Exactly solvable pieces for the spin-2 Heisenberg model on a bond-depleted face-centred cubic lattice, J = (1, 1, 1)

Spins 2 sit on an infinite face-centred cubic lattice with 1/9 of its bonds removed. Its 3D cell has three sites (A1, A2, B), and B(−1,0,0) is B shifted by (−1,0,0) cells. Each cell's 16 bonds form three symmetry classes:
class 1, J₁ = 1: A1–B, A1–B(−1,0,0), A1–B(0,−1,0), A1–B(−1,−1,0), A2–B, A2–B(−1,0,0), A2–B(0,1,0), A2–B(−1,1,0) (making sheets)
class 2, J₂ = 1: A1–A2(0,0,1), A1–A2(1,0,1), A1–A2(0,−1,1), A1–A2(1,−1,1) (making sheets)
class 3, J₃ = 1: A1–A1(1,0,0), A1–A1(0,1,0), A2–A2(1,0,0), A2–A2(0,1,0) (making sheets)
H = Σ J Sᵢ·Sⱼ counts each bond once, with ħ = 1. Bound the ground-state energy per site, e.

Decimal bounds are rounded outwards (lower ones down, upper ones up). Gaps and percentages come from the printed numbers.

Let cₖ be the mean of ⟨S·S⟩ over class k. The classes have 8/3, 4/3 and 4/3 bonds per site, so e = (8/3)c₁ + (4/3)c₂ + (4/3)c₃. An operator inequality on a small piece, averaged over its symmetry copies, constrains c₁, c₂ and c₃ in any state. Minimizing e under such constraints gives a lower bound. A piece's sites are numbered as listed, and a sum of spins shares its letter with its quantum number.

Single bonds allow −6 ≤ c₁, c₂, c₃ ≤ 4, so e ≥ −32, with the optimum c = (−6, −6, −6).

Stars.
(a) On the eight-arm star {B, A1, A2, A1(1,0,0), A1(0,1,0), A2(1,0,0), A2(0,−1,0), A1(1,1,0), A2(1,−1,0)}, K = S₂+…+S₉ and T = S₁+K give S₁·K = (1/2)T(T+1) − (1/2)K(K+1) − 3, with minimum −34 at (K, T) = (16, 14) (next −32 at (15, 13), then −30 at (14, 12)). Its eight bonds of class 1 give 8c₁ ≥ −34, which the last optimum's −48 violates.
(b) On the twelve-arm star {A1, B, A1(1,0,0), A1(−1,0,0), A1(0,1,0), A1(0,−1,0), A2(0,0,1), B(−1,0,0), B(0,−1,0), A2(1,0,1), A2(0,−1,1), B(−1,−1,0), A2(1,−1,1)}, K = S₂+…+S₁₃ and T = S₁+K give S₁·K = (1/2)T(T+1) − (1/2)K(K+1) − 3, with minimum −50 at (K, T) = (24, 22) (next −48 at (23, 21), then −46 at (22, 20)). Its four class-1, four class-2 and four class-3 bonds give 4c₁ + 4c₂ + 4c₃ ≥ −50, which the last optimum's −72 violates.
By (a) and (b), e = (1/6)(8c₁) + (1/3)(4c₁ + 4c₂ + 4c₃) ≥ −17/3 − 50/3 = −67/3, now at c = (−17/4, −17/4, −4).

Simplices.
(c) On the triangle {A1, B, A1(1,0,0)}, T = S₁+S₂+S₃ gives S₁·S₂ + S₁·S₃ + S₂·S₃ = (1/2)T(T+1) − 9, with minimum −9 at T = 0 (next −8 at 1, then −6 at 2). Its bonds 1–2, 2–3 (class 1) and 1–3 (class 3) give 2c₁ + c₃ ≥ −9, which the last optimum's −25/2 violates.
(d) On the tetrahedron {A1, A1(0,1,0), A2(0,0,1), A2(1,0,1)}, T = S₁+S₂+S₃+S₄ gives S₁·S₂ + S₁·S₃ + S₁·S₄ + S₂·S₃ + S₂·S₄ + S₃·S₄ = (1/2)T(T+1) − 12, with minimum −12 at T = 0 (next −11 at 1, then −9 at 2). Its bonds 1–3, 1–4, 2–3, 2–4 (class 2) and 1–2, 3–4 (class 3) give 4c₂ + 2c₃ ≥ −12, which the last optimum's −25 violates.
By (a), (c) and (d), e = (1/6)(8c₁) + (2/3)(2c₁ + c₃) + (1/3)(4c₂ + 2c₃) ≥ −17/3 − 6 − 4 = −47/3, now at c = (−17/4, −11/4, −1/2).

Complete multipartite pieces gain nothing, as c = (−17/4, −11/4, −1/2) still satisfies all 12 inequalities kept for these pieces, which aren't listed here.

Pieces with weighted inner bonds.
(e) On the bow tie {A1, A2(0,0,1), A2(0,−1,1), A2(1,0,1), A2(1,−1,1)}, K = S₂+S₃, L = S₄+S₅, M = K+L and T = S₁+M give 2S₁·M + S₄·S₅ + S₂·S₃ = T(T+1) − M(M+1) + (1/2)L(L+1) + (1/2)K(K+1) − 18, with minimum −28 at (K, L, M, T) = (3, 3, 6, 4), (3, 4, 7, 5) and (4, 4, 8, 6) (next −27 at (2, 3, 5, 3) and (2, 4, 6, 4)), up to swapping like groups of sites. Its bonds 1–2, 1–3, 1–4, 1–5 (class 2) and 2–3, 4–5 (class 3), counted with their weights, give 8c₂ + 2c₃ ≥ −28, which the last optimum's −23 satisfies.
(f) On the 6-site piece {A1, A2(0,0,1), A1(−1,0,0), A2(0,−1,1), A1(0,1,0), A2(1,0,1)}, K = S₁+S₂, L = S₃+S₄, M = S₅+S₆, N = L+M and T = K+N give 11K·N + 14S₅·S₆ + 14S₃·S₄ + 14S₁·S₂ = (11/2)T(T+1) − (11/2)N(N+1) + 7M(M+1) + 7L(L+1) + (3/2)K(K+1) − 252, with minimum −252 at (K, L, M, N, T) = (0, 0, 0, 0, 0) and (4, 3, 3, 6, 2) (next −250 at (4, 2, 3, 5, 1)), up to swapping like groups of sites. Its seven class-2 and four class-3 bonds, counted with their weights, give 86c₂ + 44c₃ ≥ −252, which the last optimum's −517/2 violates.
(g) On the four-triangle windmill {B, A1, A1(0,1,0), A2, A2(0,−1,0), A1(1,0,0), A1(1,1,0), A2(1,0,0), A2(1,−1,0)}, K = S₂+S₃, L = S₄+S₅, M = S₆+S₇, N = S₈+S₉, P = K+L+M+N and T = S₁+P give 2S₁·P + S₈·S₉ + S₆·S₇ + S₄·S₅ + S₂·S₃ = T(T+1) − P(P+1) + (1/2)N(N+1) + (1/2)M(M+1) + (1/2)L(L+1) + (1/2)K(K+1) − 30, with minimum −52 at (K, L, M, N, P, T) = (3, 3, 3, 3, 12, 10), (3, 3, 3, 4, 13, 11), (3, 3, 4, 4, 14, 12), (3, 4, 4, 4, 15, 13) and (4, 4, 4, 4, 16, 14) (next −51), up to swapping like groups of sites. Its eight class-1 and four class-3 bonds, counted with their weights, give 16c₁ + 4c₃ ≥ −52, which the last optimum's −70 violates.
By (e), (f) and (g), e = (1/135)(8c₂ + 2c₃) + (2/135)(86c₂ + 44c₃) + (1/6)(16c₁ + 4c₃) ≥ −28/135 − 56/15 − 26/3 = −1702/135, now at c = (−683/180, −182/45, 98/45).

Trial states give upper bounds.
Put B down and A1 and A2 up, reversing with each step along the third axis. Then 8 of 8, 4 of 4 and 0 of 4 bonds are antiparallel, so c = (−4, −4, 4) and e ≤ −32/3 < −10.6666.
On each antiparallel bond, with i up and j down, now apply exp(−2iθ SˣᵢSʸⱼ), and write s = sin θ, u = cos θ. These gates commute, and a partner of spin S shortens a site's mean spin by u^(2S). Summing 2S over a site's partners gives m = 32. With g = uᵐ⁻¹, a gated bond's ⟨S·S⟩ is multiplied by gᵢgⱼ + s(gᵢ + gⱼ), and any other's by u^(2S) for each partner that its ends don't share:
  c₁ = −4u⁶² − 8su³¹
  c₂ = −4u⁶² − 8su³¹
  c₃ = 4u³²
At s = 0.04, c ≈ (−4.11844, −4.11844, 3.89882) and e ≤ −11.2753.

Each row keeps the pieces above it, except in the last column. Gaps run from the exact fractions above to the −11.2753 of the gated state, relative to its magnitude.
pieces added | inequalities kept for these pieces (the strongest for each left side) | e ≥ | gap | e ≥ from these and single bonds
single bonds | 6 | −32.0000 | 184% | −32.0000
stars | 22 | −22.3334 | 98% | −22.3334
simplices | 2 | −15.6667 | 39% | −18.0000
complete multipartite pieces | 12 | −15.6667 | 39% | −24.0000
pieces with weighted inner bonds | 466 | −12.6075 | 12% | −12.6075
The last column also rests on:
  8c₁ ≥ −36, from equal weights on the complete bipartite graph of 2 + 4 sites {A1, A2(0,−1,0), B, B(−1,0,0), B(0,−1,0), B(−1,−1,0)}
  4c₂ + 4c₃ ≥ −36, from equal weights on the complete bipartite graph of 2 + 4 sites {A1, A2(0,0,1), A1(−1,0,0), A1(0,1,0), A2(1,0,1), A2(0,−1,1)}
  for simplices, e = (4/3)c₁ + (2/3)(2c₁ + c₃) + (1/3)(4c₂ + 2c₃) ≥ −8 − 6 − 4 = −18
  for complete multipartite pieces, e = (1/3)(8c₁) + (1/3)(4c₂ + 4c₃) ≥ −12 − 12 = −24
Of the inequalities kept in all rows together, 493 aren't printed above, as no bound in the table needs them.

So −12.6075 ≤ e ≤ −11.2753. The gated state leaves slack 2.8501 in (e), 69.3622 in (f) and 1.7002 in (g). Multiplied by 1/135, 2/135 and 1/6, that is 2%, 77% and 21% of the gap of 1.3322. With e ≤ −11.2753, single bonds and the lettered inequalities force −4.250 ≤ c₁ ≤ −1.298; −4.500 ≤ c₂ ≤ 0.544.

Varying J₂ alone also uses:
  16c₁ + 8c₃ ≥ −56, from weights 2 (1–2, 1–3, 1–4, 1–5, 1–6, 1–7, 1–8, 1–9) and 1 (2–4, 2–5, 3–4, 3–5, 6–8, 6–9, 7–8, 7–9) on the 9-site piece {B, A1, A1(1,1,0), A1(1,0,0), A1(0,1,0), A2, A2(1,−1,0), A2(1,0,0), A2(0,−1,0)}
  24c₁ + 8c₃ ≥ −76, from weights 3 (1–2, 1–3, 1–4, 1–5, 1–6, 1–7, 1–8, 1–9) and 1 (2–4, 2–5, 3–4, 3–5, 6–8, 6–9, 7–8, 7–9) on the 9-site piece {B, A1, A1(1,1,0), A1(1,0,0), A1(0,1,0), A2, A2(1,−1,0), A2(1,0,0), A2(0,−1,0)}
  40c₁ + 16c₃ ≥ −130, from weights 5 (1–2, 1–3, 1–4, 1–5, 1–6, 1–7, 1–8, 1–9) and 2 (2–4, 2–5, 3–4, 3–5, 6–8, 6–9, 7–8, 7–9) on the 9-site piece {B, A1, A1(1,1,0), A1(1,0,0), A1(0,1,0), A2, A2(1,−1,0), A2(1,0,0), A2(0,−1,0)}
  56c₁ + 16c₃ ≥ −178, from weights 7 (1–2, 1–3, 1–4, 1–5, 1–6, 1–7, 1–8, 1–9) and 2 (2–4, 2–5, 3–4, 3–5, 6–8, 6–9, 7–8, 7–9) on the 9-site piece {B, A1, A1(1,1,0), A1(1,0,0), A1(0,1,0), A2, A2(1,−1,0), A2(1,0,0), A2(0,−1,0)}
The bound is then a broken line:
J₂ | optimal c | e ≥
0 to 43/110 | (−9/4, −71/43, −5/2) | −28/3 − (284/129)J₂
43/110 to 43/66 | (−11/4, −197/86, −5/4) | −9 − (394/129)J₂
43/66 to 129/154 | (−13/4, −263/86, 1/4) | −25/3 − (526/129)J₂
129/154 to 43/44 | (−15/4, −170/43, 2) | −22/3 − (680/129)J₂
43/44 to 2 | (−683/180, −182/45, 98/45) | −974/135 − (728/135)J₂